Bounds on ground-state correlations in the infinite-U Hubbard model on the Union Jack lattice at n = 1/2

Spin-½ electrons move on an infinite two-dimensional lattice with sites A and B in each cell, and the operators c are projected so that no site is doubly occupied. Each cell's bonds, with the far end's cell offset in brackets, are of two types:
  α (half-diagonals): A–B, B–A(1,0), B–A(0,1), B–A(1,1), with t = −1
  β (sides): A–A(1,0), A–A(0,1), with t = −0.5
Coordination numbers are 8 for A, and 4 for B.

  H = −Σ_bonds t T_ij,

with T_ij = Σ_σ (c†_iσ c_jσ + h.c.) and n_i = n_i↑ + n_i↓. There are n = 1/2 electrons per site, or 1 per cell, and e is the ground-state energy per site. What can be proved about ⟨S(A00)·S(B00)⟩ and ⟨T(A00,A01)⟩, with S_i the spin at i, and about other local means, in any ground state averaged over the translations and point symmetries of H? Sites are named by position, so B10 is site B of cell (1,0).

Bounds and proved ranges are rounded outwards (lower ends down, upper ends up), and a tiny safety margin can shift even round values. Percentages and ratios come from the printed numbers.

Averaging also over spin rotations changes none of the means bounded here. The state's expectation values (moments) have the given density, and obey four more kinds of constraint. Minimizing and maximizing a mean over all symmetric moments that do so is a semidefinite program, whose dual certifies the range.

Positivity: ⟨O†O⟩ ≥ 0 for every O on one bond, and for all linear combinations of the following. Operators are taken from windows: those of radius 0 to 3, counted in bonds, around the site B00 hold 1, 5, 21 and 45 sites. The largest supplies c_i. That of radius 1 supplies S_i; n_i; c†_i c_j; c_i c_j; ñ_i c_j; S_i c_j; S_i S_j; S_i c_l; ñ_i c_l; ñ_i ñ_j c_k. Here a pair i, j is a bond; a triple i, j, k is any three connected sites; l is two bonds from i; ñ_i = n_i − 2/3. Adjoints and all spin components are included. Positivity is also imposed for all O on the sites A00 B00 A01 A10 A11. These involve 485 moments and give e ≥ −1.020.

Energy: a ground state lies below every trial state. Uncorrelated sites, filled at random, have energy 0. A Fermi sea with one fixed spin direction on each site (a net spin of 0.25 per site) gives e ≤ −0.876. Separate strips holding 5/6 of the bonds, in matrix-product states of bond dimension 50, give e ≤ −0.812. So the moments' energy is held below −0.876.

Stationarity: ⟨[H, O]⟩ = 0 for every number-conserving O. A search among O of low degree gave two independent equations with no new moments. An example follows. We write S_ij = ½ c†_i σ c_j + h.c. (σ being the Pauli matrices).
O = Σ_σ c†_iσ c_jσ − h.c., with i = B11, j = A11, gives after merging equivalent terms
  2⟨n(A11)⟩ − 2⟨n(B11)⟩ − ⟨T(A11,B11)⟩ + 2⟨T(A11,A12)⟩ + ⟨T(A11,A22)⟩ − ⟨T(A01,B11)⟩ − 2⟨T(B01,B11)⟩ − ⟨T(B00,B11)⟩ + 0.5⟨n(A11) T(B11,A12)⟩ − ⟨n(B11) T(A11,A12)⟩ − 2⟨S(A11)·S(B11,A12)⟩ + 4⟨S(B11)·S(A11,A12)⟩ − 0.5⟨n(B11) T(A11,A22)⟩ + 2⟨S(B11)·S(A11,A22)⟩ + 0.5⟨n(A11) T(A01,B11)⟩ − 2⟨S(A11)·S(A01,B11)⟩ + ⟨n(A11) T(B01,B11)⟩ − 4⟨S(A11)·S(B01,B11)⟩ + 0.5⟨n(A11) T(B00,B11)⟩ − 2⟨S(A11)·S(B00,B11)⟩ = 0.
Without stationarity, the moments found at the lowest and highest ⟨S(A00)·S(B00)⟩ make it −0.08 and −0.43.

Stability: the state is a ground state of H − μN for some chemical potential μ, so ⟨O†[H − μN, O]⟩ ≥ 0. This is imposed for linear combinations of one-site operators from the window of radius 1. Since μ is unknown, they have to conserve N. For Hermitian O it is the sum rule ⟨[O, [H, O]]⟩ ≥ 0:
  O = n(A00) gives −4⟨T(A00,B00)⟩ − 2⟨T(A00,A01)⟩ ≥ 0.

The table has the proved ranges as constraints are added, and then as some are weakened again.
constraints | ⟨S(A00)·S(B00)⟩ | ⟨T(A00,A01)⟩ | seconds
single bonds and energy | −0.305 to 0.102 | −1.000 to 1.000 | <0.1
positivity and energy | −0.099 to 0.070 | −0.425 to 0.317 | 4
+ stationarity | −0.099 to 0.069 | −0.403 to 0.313 | 4
+ stability | −0.099 to 0.069 | −0.403 to 0.313 | 4
no energy ceiling | −0.188 to 0.126 | −0.552 to 0.472 | 3
no energy ceiling and no stability | −0.188 to 0.126 | −0.552 to 0.552 | 3
For ⟨S(A00)·S(B00)⟩, stationarity narrows the range hardly at all. With no ceiling it is 1.9 times as wide. For ⟨T(A00,A01)⟩, stationarity narrows the range by 3.5%. With no ceiling it is 1.4 times as wide, and there stability cuts 7.2% of the range.

With all constraints, the proved ranges are these, beside uncertified values.
mean | bonds apart | proved range | best trial state
⟨n(B00)⟩ | 0 | 0.261 to 0.641 | 0.406
⟨n(A00)⟩ | 0 | 0.359 to 0.739 | 0.594
⟨T(A00,A01)⟩ | 1 | −0.403 to 0.313 | −0.187
⟨T(A00,B00)⟩ | 1 | −0.524 to −0.337 | −0.392
⟨T(A00,A11)⟩ | 2 | −0.295 to 0.467 | 0.047
⟨S(A00)·S(B00)⟩ | 1 | −0.099 to 0.069 | 0.051
⟨S(A00)·S(A01)⟩ | 1 | −0.229 to 0.137 | 0.086
⟨S(A00)·S(A11)⟩ | 2 | −0.400 to 0.138 | 0.088
⟨n(A00) n(B00)⟩ | 1 | 0.110 to 0.279 | 0.203
⟨n(A00) n(A01)⟩ | 1 | 0.068 to 0.576 | 0.344
⟨n(A00) n(A11)⟩ | 2 | 0.029 to 0.590 | 0.353

The sign of the spin correlation is left open for ⟨S(A00)·S(B00)⟩, ⟨S(A00)·S(A01)⟩ and ⟨S(A00)·S(A11)⟩. The energy itself is known to 16% of the 0.876 gained over the uncorrelated sites: −1.020 ≤ e ≤ −0.876.